Quantum free energy of scalar vibrations on the dual bow-tie lattice with two types of bond at T = 1/10

The infinite dual bow-tie lattice has sites A, B and C in each cell (r₁,r₂). With a bare letter meaning cell 0, the bonds of type 1 are the translates of A–B, A–B(1,0), B–C and B–C(−1,0); those of type 2 are the translates of A–C(0,−1). Each site has one displacement u, with mass 4 on A, C and 1 on B and a pinning energy (1/2)u². Bonds have energy ½κ(u − u′)², with κ = 1 on type 1 and 2 on type 2. With ħ and Boltzmann's constant 1, bound W, the excess of the quantum over the classical free energy per mode.

Bounds are rounded outwards (lower ones down, upper ones up), and the gaps between them come from the printed numbers.

W is the mean of g = T ln(sinh y/y), y = 5√x, over the eigenvalues x = ω² of D, the matrix of force constants with each row divided by the mass of its site. As a sum of T ln(1 + x/ν²) over Matsubara frequencies ν, g(x) has derivatives of alternating sign. The absolute entries of D map the site weights (1, 4, 1) to (15/4, 24, 15/4), at most 6 times as much, so x ≤ 6, and pinning gives x ≥ 1/4.

Each of the two sites A and C has one spring of 2 to mass 4 and two springs of 1 to mass 1, so Dᵢᵢ = 5/4 and (D²)ᵢᵢ = (5/4)² + 1/4 + 2×1/4 = 37/16.
Site B has four springs of 1 to mass 4, so Dᵢᵢ = 5 and (D²)ᵢᵢ = 5² + 4×1/4 = 26.

For k = 0, 1, …, the moments mₖ = ⟨xᵏ⟩ begin 1, 5/2, 245/24, 1595/32, 32851/128, 2063125/1536, 43433957/6144. The means of (6 − x)xᵏ begin 7/2, 115/24, 365/32, 5429/128, 302147/1536, 6081043/6144. Those of (x − 1/4)xᵏ begin 9/4, 115/12, 1135/24, 3907/16, 491143/384, 2585677/384, and with both factors 47/12, 245/24, 633/16, 71465/384.

A Gauss, Radau or Lobatto rule replaces the spectrum by a few weighted nodes with the same moments up to order K, fixing none, one or both ends of x's range as nodes. The others are the roots of a polynomial that is orthogonal under the weight which vanishes at those ends. The rule integrates a Hermite interpolant of g, whose remainder has one sign, so rules with a node at 1/4 give lower bounds and the others upper bounds.
K = 1: Lobatto gives (14/23) g(1/4) + (9/23) g(6) ≈ 0.0538 + 0.3541, so W ≥ 0.407.
   Gauss gives g(5/2), so W ≤ 0.515.
K = 2: Radau gives (190/433) g(1/4) + (243/433) g(115/27) ≈ 0.039 + 0.409, so W ≥ 0.448.
   Radau gives (294/389) g(115/84) + (95/389) g(6) ≈ 0.2563 + 0.2210, so W ≤ 0.478.
K = 3: Lobatto gives 0.3196 g(1/4) + 0.4898 g(245/94) + 0.1906 g(6) ≈ 0.0282 + 0.2591 + 0.1725, so W ≥ 0.4598.
   Gauss, from the roots of 228x² − 1401x + 1175, gives 0.63824 g(1.0021) + 0.36176 g(5.1426) ≈ 0.1724 + 0.2973, so W ≤ 0.4697.
K = 4: Radau, from the roots of 8390x² − 55417x + 59690, gives 0.14658 g(1/4) + 0.51789 g(1.3551) + 0.33553 g(5.2500) ≈ 0.01295 + 0.17432 + 0.27932, so W ≥ 0.4665.
   Radau, from the roots of 39080x² − 216102x + 168495, gives 0.6102 g(0.9392) + 0.2923 g(4.591) + 0.09751 g(6) ≈ 0.1571 + 0.2236 + 0.0882, so W ≤ 0.4689.
K = 5: Lobatto, from the roots of 467648x² − 2995670x + 3084121, gives 0.1305 g(1/4) + 0.5248 g(1.289) + 0.31366 g(5.1170) + 0.03099 g(6) ≈ 0.01153 + 0.17041 + 0.25694 + 0.02804, so W ≥ 0.46692.
   Gauss, from the roots of 1304720x³ − 10074360x² + 18382437x − 8145805, gives 0.38149 g(0.66395) + 0.290886 g(1.78268) + 0.327621 g(5.27485) ≈ 0.075385 + 0.118804 + 0.273546, so W ≤ 0.46774.

Gaps are relative to the last row's midpoint, W ≈ 0.468, and some odd K are skipped.
K | W ≥ | W ≤ | gap/W
6 | 0.46731 | 0.46762 | 0.066%
7 | 0.467502 | 0.467595 | 0.020%
8 | 0.467559 | 0.467588 | 0.0062%
10 | 0.4675668 | 0.4675704 | 0.00077%
12 | 0.46756854 | 0.46756930 | 0.00016%
13 | 0.46756868 | 0.46756905 | 7.9×10⁻⁵%
These rules and 20 exact moments took 0.07 s. The Wigner–Kirkwood series begins 25/24 − 6125/1728 + 996875/36288 − 14665625/55296 ≈ −240.3, with growing terms. At K = 8, knowing only x ≤ 12 gives W ≤ 0.467592, and having no ceiling W ≤ 0.467595, which multiply the gap by 1.1 and 1.2. A floor of 0 in place of 1/4 gives W ≥ 0.467543, which multiplies it by 1.6.

Doubling the mass of every B changes the moments to 1, 5/3, 29/8, 865/96, 3067/128, …, and K = 13 then gives 0.37132179 ≤ W′ ≤ 0.37132187. The reduced isotopic partition-function ratio r per B has ln r = 3(W − W′)/T, so 2.887404 ≤ ln r ≤ 2.887418, where Bigeleisen and Mayer's first-order formula gives 10.4.